Testing a bound from the variance for a cosh-type well in four-dimensional hyperbolic space

(a) A particle in four-dimensional hyperbolic space of curvature −1 has H = −∇² + V with V = 4 cosh²r (ħ²/2m = 1), where r is the distance from a fixed point. E₀ is its lowest energy. The ground state has no node, so work among radial states. Here ∇²ψ = ψ″ + 3ψ′ coth r, with weight sinh³r. Put y = sech²r ∈ (0, 1], so that y′ = −2y tanh r, tanh²r = 1 − y and V = 4/y. The state ψ = φ = sech⁵r has mean energy η and variance σ². Let C = η − σ²/10, which is Temple's formula with the gap above φ in the Pöschl–Teller problem whose lowest state is φ. Prove or refute the claim E₀ ≥ C.
(b) A particle in four-dimensional hyperbolic space of curvature −1 has H = −∇² + V with V = 9 cosh²r (ħ²/2m = 1), where r is the distance from a fixed point. Put y = sech²r ∈ (0, 1], so that y′ = −2y tanh r, tanh²r = 1 − y and V = 9/y. The state ψ = φ = sech⁶r has mean energy η and variance σ². Let C = η − σ²/14, which is Temple's formula with the gap above φ in the Pöschl–Teller problem whose lowest state is φ. The rest is as in (a).

Bounds are rounded outwards (lower ones down, upper ones up), energy variances are rounded up, and in the proof C is rounded towards E₀. Percentages come from the rounded numbers as printed.

(a) For ψ = φ = sech⁵r, (H + 10)ψ = (4/y + 30y)φ. Averaging over the normalized φ², ⟨yⁿ⁺¹⟩/⟨yⁿ⟩ = (2n + 7)/(2n + 11), so ⟨1/y²⟩ = 21/5, ⟨1/y⟩ = 9/5, ⟨y⟩ = 7/11 and ⟨y²⟩ = 63/143. Then
  (ψ, (H + 10)ψ) = ⟨4/y + 30y⟩ = 36/5 + 210/11 = 1446/55
  ‖(H + 10)ψ‖² = ⟨16/y² + 240 + 900y²⟩ = 336/5 + 240 + 56700/143 = 503148/715
so η = −10 + 1446/55 = 896/55 and σ² = 503148/715 − (1446/55)² < 12.5. Exactly, σ² = 491232/39325, so C = 896/55 − (491232/39325)/10 < 15.05. Temple's inequality would need a proof that the rest of the spectrum in this sector lies above 896/55 + 10 = 1446/55.

For real W(r), integrating ‖ψ′ + Wψ‖² by parts gives H = A†A + U, with A = d/dr + W and U = V + div W − W², where div W = W′ + 3W coth r. As A†A ≥ 0, E₀ ≥ inf U, and a number lies under U if the difference can be written with no negative term. With W = (a + by + ky²) tanh r, U = 4/y + 3a − a² + (a² − 2ab + a + b)y + (2ab − 2ak − b² + 3b − k)y² + (2ak + b² − 2bk + 5k)y³ + (2bk − k²)y⁴ + k²y⁵, and inf U is largest near a = 6.25, b = −6.51 and k = 3.43. For W = (6 − 6y + 10y²/3) tanh r,
  div W = 18 − 64y²/3 + 50y³/3 and W² = 36 − 108y + 148y² − 116y³ + 460y⁴/9 − 100y⁵/9
  U = 4/y − 18 + 108y − 508y²/3 + 398y³/3 − 460y⁴/9 + 100y⁵/9
  y(U − 46/3) = 4 − 100y/3 + 108y² − 508y³/3 + 398y⁴/3 − 460y⁵/9 + 100y⁶/9 = (y − 2/5)²[(y − 1/2)²[(100/9)(y − 7/5)² + 2212/171] + (1625/57)(y − 29/39)²] + (961/8775)(y − 28/31)² ≥ 0
so E₀ ≥ 46/3 > 15.33. That exceeds C, so the claim is true here.

Upper bound. The mean energy of any trial state is at least E₀. The state ψ = (sech r)^a has ⟨yⁿ⁺¹⟩/⟨yⁿ⟩ = (2a + 2n − 3)/(2a + 2n + 1), and kinetic energy 4a²/(2a + 1). So ⟨H⟩ = 4a²/(2a + 1) + 4(2a − 1)/(2a − 5), which has a minimum near a = 4.51, and a = 5 gives E₀ ≤ 100/11 + 36/5 = 896/55 < 16.30.

A more flexible state does better. Take ψ = (1 − 2y/3)φ with φ = (sech r)^(11/2), so that ψ′/φ = (5y − 11/2) tanh r. Averaging over the normalized φ², ⟨yⁿ⁺¹⟩/⟨yⁿ⟩ = (n + 4)/(n + 6), so ⟨1/y⟩ = 5/3, ⟨y⟩ = 2/3, ⟨y²⟩ = 10/21 and ⟨y³⟩ = 5/14. Then
  norm = ⟨1 − 4y/3 + 4y²/9⟩ = 1 − 8/9 + 40/189 = 61/189
  kinetic = ⟨121/4 − 341y/4 + 80y² − 25y³⟩ = 121/4 − 341/6 + 800/21 − 125/14 = 31/12
  potential = ⟨4/y − 16/3 + 16y/9⟩ = 20/3 − 16/3 + 32/27 = 68/27
and E₀ ≤ (31/12 + 68/27)/(61/189) = 3857/244 < 15.81.

So 15.33 ≤ E₀ ≤ 15.81, a gap of 4.1% of the zero-point energy (11.7). Numerically (uncertified) E₀ ≈ 15.694. On the same scale the lower bound misses it by 3.1%, and the upper bounds 16.30 and 15.81 by 5.2% and 0.99%. C ≈ 15.042 lies below the numerical E₀ by 5.6% of that scale. The next level in this sector is near 28.1, against η ≈ 16.3.

(b) For ψ = φ = sech⁶r, (H + 18)ψ = (9/y + 42y)φ. Averaging over the normalized φ², ⟨yⁿ⁺¹⟩/⟨yⁿ⟩ = (2n + 9)/(2n + 13), so ⟨1/y²⟩ = 99/35, ⟨1/y⟩ = 11/7, ⟨y⟩ = 9/13 and ⟨y²⟩ = 33/65. Then
  (ψ, (H + 18)ψ) = ⟨9/y + 42y⟩ = 99/7 + 378/13 = 3933/91
  ‖(H + 18)ψ‖² = ⟨81/y² + 756 + 1764y²⟩ = 8019/35 + 756 + 58212/65 = 855711/455
so η = −18 + 3933/91 = 2295/91 and σ² = 855711/455 − (3933/91)² < 12.8. Exactly, σ² = 527256/41405, so C = 2295/91 − (527256/41405)/14 < 24.32. Temple's inequality would need a proof that the rest of the spectrum in this sector lies above 2295/91 + 14 = 3569/91.

With W = (a + by + ky²) tanh r, U = 9/y + 3a − a² + (a² − 2ab + a + b)y + (2ab − 2ak − b² + 3b − k)y² + (2ak + b² − 2bk + 5k)y³ + (2bk − k²)y⁴ + k²y⁵, and inf U is largest near a = 8.30, b = −7.90 and k = 3.69. For W = (33/4 − 8y + 4y²) tanh r,
  div W = 99/4 + y/4 − 28y² + 20y³ and W² = 1089/16 − 3201y/16 + 262y² − 194y³ + 80y⁴ − 16y⁵
  U = 9/y − 693/16 + 3205y/16 − 290y² + 214y³ − 80y⁴ + 16y⁵
  y(U − 49/2) = 9 − 1085y/16 + 3205y²/16 − 290y³ + 214y⁴ − 80y⁵ + 16y⁶ = (y − 3/4)²[(y − 5/12)²[16(y − 4/3)² + 3055/63] + (361/63)(y − 109/228)²] + (25/12)(y − 3/5)² ≥ 0
so E₀ ≥ 49/2 = 24.5. That exceeds C, so the claim is true here. From above, E₀ ≤ η.

So 24.50 ≤ E₀ ≤ 25.22, a gap of 4.6% of the zero-point energy (15.8). Numerically (uncertified) E₀ ≈ 24.769. On the same scale the lower bound misses it by 1.7%, and the upper by 2.9%. C ≈ 24.310 lies below the numerical E₀ by 2.9% of that scale. The next level in this sector is near 41.5, against η ≈ 25.2.